Magnetization steps of spins 1 on a 10-site fragment of the face-centred cubic lattice

All 10 sites have spin s = 1. H = Σ J Sᵢ·Sⱼ over 18 bonds:
J = 1 on 1–2, 1–3, 1–4, 2–3, 2–4, 3–4, 3–6, 3–7, 4–7, 5–6, 5–8, 5–9, 6–8, 6–9, 6–10, 7–10, 8–9, 9–10
Bound the lowest energy E(S) of each total spin. With M the total Sᶻ, which M are provably the ground state's in H − hM?

Bounds on E(S) are rounded outwards (lower ones down, upper ones up), and the largest ε is rounded up. Gaps, steps and percentages come from the printed numbers.

The polarized state has E(10) = 18×1 = 18. A magnon Σ uᵢS⁻ᵢ lowers this by ε if εuᵢ = Σⱼ J sⱼ(uᵢ − uⱼ). Here Σⱼ J sⱼ is 3 on {1,2,5,7,8,10}, 5 on {3,6} and 4 on {4,9}, which leads to ε(ε − 2)(ε − 4)²(ε − 5)²(ε⁴ − 16ε³ + 85ε² − 162ε + 64) = 0. The largest ε is the top root of ε⁴ − 16ε³ + 85ε² − 162ε + 64, just under 6.7993. With each spin split into 2s spins 1/2, magnons are bosons whose hard cores and SᶻSᶻ repulsion (J > 0) only raise the energy, so E(10 − k) ≥ 18 − 6.7993k, and ε is the saturation field.

For S = 8, split H − 6M into solvable pieces, whose minima add up to a lower bound. S(A) sums the spins on the sites A, and a ⊗ b → c gives the sizes of two spins and of their sum. M′ is a piece's own M:
  S₃·S₆ − M′ is least at 1 ⊗ 1 → 0: −2 − 1×0 = −2
  0.5 S₃·S(1,2,7) − 2M′ is least at 1 ⊗ 3 → 3: 0.5×(−1) − 2×3 = −6.5; likewise S₆·S(5,8,10)
  0.5 S₇·S(4,10) − 1.5M′ is least at 1 ⊗ 2 → 2: 0.5×(−1) − 1.5×2 = −3.5; likewise S₁₀·S(7,9)
  0.25 S(1,2,4)² − 1.5M′ is least at spin 2: 0.25×6 − 1.5×2 = −1.5; likewise S(5,8,9)²
  0.25 S(3,4,7)² − M′ is least at spin 1: 0.25×2 − 1×1 = −0.5; likewise S(6,9,10)²
  0.25 S(1,2,3,4)² − 2M′ is least at spin 3: 0.25×12 − 2×3 = −3; likewise S(5,6,8,9)²
Bonds in several pieces get their full J: 2×0.5 = 1 on 1–2, 1–3, 1–4, 3–4, 3–7, 4–7, 7–10 (and bonds equivalent by symmetry). The pieces' fields total 2×2 + 1.5 = 5.5 on 1, 2, 5, 8; 2×2 + 2×1 = 6 on 3, 6; 2 + 2×1.5 + 1 = 6 on 4, 7, 9, 10. The field missing on single spins costs at most 4×0.5×1 = 2. Subtract the squares' s(s+1) terms, 10. The sum is −2 − 2×6.5 − 2×3.5 − 2×1.5 − 2×0.5 − 2×3 − 2 − 10 = −44, so at M = S, E(S) ≥ −44 + 6S.

A moment bound minimizes ⟨H⟩ requiring only ⟨O†O⟩ ≥ 0 for spin polynomials O of a given degree (at degree 3, scalars and vectors on connected sites), and that S² acts as S(S+1) in the moments used. From degree 2 it also uses two facts about a sector's lowest state: ⟨[H, Sᵢ·Sⱼ×Sₖ]⟩ = 0, and ⟨[O, [H, O]]⟩ ≥ 0 for O = Σ c Sᵢ·Sⱼ. At S = 8 the sizes are 17 (<0.1 s), 290 (0.2 s) and 1346 (2 s) moments. Certified bounds on E(S), with the pieces retuned for each S:
S | multiplets | magnons ≥ | pieces ≥ | degree 1 ≥ | degree 2 ≥ | degree 3 ≥ | trial ≤
9 | 9 | 11.200 | 10.666 | 2.816 | 11.142 | 11.200 | 11.201
8 | 45 | 4.401 | 4.000 | −2.044 | 5.426 | 5.589 | 5.594
7 | 155 | −2.398 | −1.334 | −6.312 | 0.715 | 0.944 | 0.975
6 | 405 | −9.198 | −6.334 | −10.000 | −3.257 | −3.025 | −2.953
5 | 837 | −15.997 | −10.000 | −13.110 | −6.621 | −6.402 | −6.327
4 | 1398 | −22.796 | −13.000 | −15.625 | −9.405 | −9.201 | −9.118
3 | 1890 | −29.596 | −15.000 | −17.527 | −11.566 | −11.406 | −11.369
2 | 2025 | −36.395 | −16.000 | −18.834 | −12.991 | −12.889 | −12.870
1 | 1585 | −43.194 | −17.000 | −19.628 | −13.797 | −13.696 | −13.660
0 | 603 | −49.993 | −17.000 | −20.001 | −14.174 | −13.990 | −13.986

Relative to the spectrum's width, about 18 + 13.986 = 31.986, the worst gaps to the trial energies are 113% for magnons (at S = 0), 12% for pieces (at S = 4), 26% for degree 1 (at S = 9), 0.95% for degree 2 (at S = 6) and 0.26% for degree 3 (at S = 4).

M = S is lowest wherever its trial energy − hS is below the lower bound − hS′ of every other spin S′. That proves these steps below saturation:
  M = 0 between h = 0 and −13.696 + 13.986 = 0.29
  M = 1 between h = −13.66 + 13.99 = 0.33 and −12.889 + 13.66 = 0.771
  M = 2 between h = −12.87 + 13.696 = 0.826 and −11.406 + 12.87 = 1.464
  M = 3 between h = −11.369 + 12.889 = 1.52 and −9.201 + 11.369 = 2.168
  M = 4 between h = −9.118 + 11.406 = 2.288 and −6.402 + 9.118 = 2.716
  M = 5 between h = −6.327 + 9.201 = 2.874 and −3.025 + 6.327 = 3.302
  M = 6 between h = −2.953 + 6.402 = 3.449 and 0.944 + 2.953 = 3.897
  M = 7 between h = 0.975 + 3.025 = 4 and 5.589 − 0.975 = 4.614
  M = 8 between h = 5.594 − 0.944 = 4.65 and 11.2 − 5.594 = 5.606
  M = 9 between h = 11.201 − 5.589 = 5.612 and 18 − 11.201 = 6.799
The widest of these, at 9/10 of the full M, spans 17% of the saturation field.